Bose–Hubbard model on the sodalite net at filling 1

Each site of the infinite sodalite net (the corners and edges of space-filling truncated octahedra) holds any number of bosons, n = b†b. A site has 4 neighbours.
H = −Σ_⟨ij⟩ K_ij + Σ u_i, with K_ij = b_i†b_j + h.c. and u = (3/2)n(n − 1).
Bound e, the lowest energy per site at mean density ⟨n⟩ = 1.

Bounds and percentage ranges are rounded outwards (lower ends down, upper ends up). Gaps and other percentages come from the printed numbers.

Anderson's bound writes H as a sum of overlapping cluster Hamiltonians h, each at least its lowest level. A chemical potential handles the density: replacing u by v = u + 1.3n shifts e by 1.3. Each h conserves N = Σ n, so small N can be diagonalized (levels at or near the minimum are rounded down, to certified floors). For the tail of large N, h is bounded by a sum of one-site floors, since ±K_ij ≤ n_i + n_j.
A bond has h = −K₁₂ + ¼(v₁ + v₂). On |1, 1⟩, |2, 0⟩ (symmetrized) it is [0.65, −2; −2, 1.4]. For N = 0…4 the lowest levels are 0, −0.675, −1.0099, −0.987, −0.602. For whole n the floor is 0.375n² − 1.05n ≥ 0.7n − 2 on each end, so h ≥ 0.7N − 4, which is at least −0.5 from N = 5 on. So e ≥ −1.3 + 2 × (−1.0099) ≥ −3.320.

For the star of bonds around a site, let h be 0.59u + 0.75n at the centre, plus the mean of 0.41u + 1.15n − 2K over its 4 neighbours. For N = 0…10 the lowest levels are 0, −0.508, −0.82, −1.01, −1.1004, −1.1012, −1.017, −0.851, −0.604, −0.279, 0.125. For whole n the floor is 0.885n² − 2.135n ≥ 0.41n − 1.66 on the centre and 0.15375n² − 0.36625n ≥ 0.41n − 0.945 on each of 4 tips, so h ≥ 0.41N − 5.44, which is at least −0.93 from N = 11 on. The stars add up to H with u replaced by u + 1.9n, so e ≥ −1.9 − 1.1012 ≥ −3.002.

Trial states bound e from above. The best Gutzwiller product of one-site states that was found has probabilities P(0), P(1), … ≈ 0.282, 0.476, 0.205, 0.034, 0.003, <0.001, … with |⟨b⟩| = 0.97. From its unrounded amplitudes, on-site energy 0.976 and hopping −3.793 give e ≤ −2.817. Products of clusters of 2 sites, holding 1/4 of the bonds, give −2.825. Those of 4 sites, holding 1/2 of the bonds, give −2.836.

In the table, a cluster's bonds first have equal weights within a class, each with its share of its ends. Then each u, n and bond gets its own weight. The chemical potential is optimized for every entry. Sectors up to the listed N are certified one by one, on symmetric states, which hold the lowest level by Perron–Frobenius. A double star is a bond and every bond that touches it. Gaps from the reweighted bounds to −2.836 are relative to T = 3.79, the size of the hopping energy in the cluster product.
clusters | sites | N ≤ | states in the largest sector | e ≥ (equal) | e ≥ (reweighted) | gap | seconds
bonds | 2 | 24 | 13 | −3.320 | −3.320 | 13% | 0.05
4-rings | 4 | 10 | 47 | −3.062 | −3.062 | 6.0% | 0.04
stars | 5 | 13 | 194 | −3.005 | −3.002 | 4.4% | 0.2
double stars | 8 | 19 | 20449 | −2.958 | −2.945 | 2.9% | 3

Once averaged over the lattice's symmetries, a state has the same ⟨n⟩, ⟨u⟩ and ⟨K⟩ throughout each class, and reweighting exploits that. The optimum of the equally weighted double stars has these uncertified averages:
part | averages | its best share of the class's u or K
α: 2 sites of degree 4 | ⟨n⟩ = 1.00, ⟨u⟩ = 0.897 | 0.70
β: 6 sites of degree 1 | ⟨n⟩ = 1.00, ⟨u⟩ = 0.831 | 0.30
1 bond α–α | ⟨K⟩ = 1.85 | 0.30
6 bonds α–β | ⟨K⟩ = 1.92 | 0.70
After reweighting, ⟨u⟩ = 0.881 on sites and ⟨K⟩ = 1.91 on bonds. Leaving the weights of n, of u or of the bonds unoptimized gives −2.945, −2.952 or −2.956. With all weights free, also making equivalent sites agree on every P(n) up to n = 4 adds nothing visible. At the reweighted optimum (−2.945) the 8-site cluster has N = 8, and P(n) ≈ 0.263, 0.503, 0.206, 0.027, 0.001, <0.001, … on a site of degree 4, against 0.278, 0.482, 0.205, 0.033, 0.002, <0.001, … in the cluster product. Thus −2.945 ≤ e ≤ −2.836, and the Gutzwiller bound is too high by 0.50% to 3.4% of T.

With the hopping scaled by s, using reweighted stars:
s | e ≥ | Gutzwiller e ≤ | its largest |⟨b⟩|
1/4 | −0.315 | −0.201 | 0.80
1/2 | −1.129 | −0.983 | 0.93
3/4 | −2.049 | −1.880 | 0.96
5/4 | −3.970 | −3.773 | 0.98
3/2 | −4.948 | −4.740 | 0.99
2 | −6.917 | −6.695 | 0.99
As e is concave in s, the true hopping energy at s = 1 is at least (−6.917 + 2.836)/1 = −4.081 and at most (−2.836 + 1.129)/0.5 = −3.414.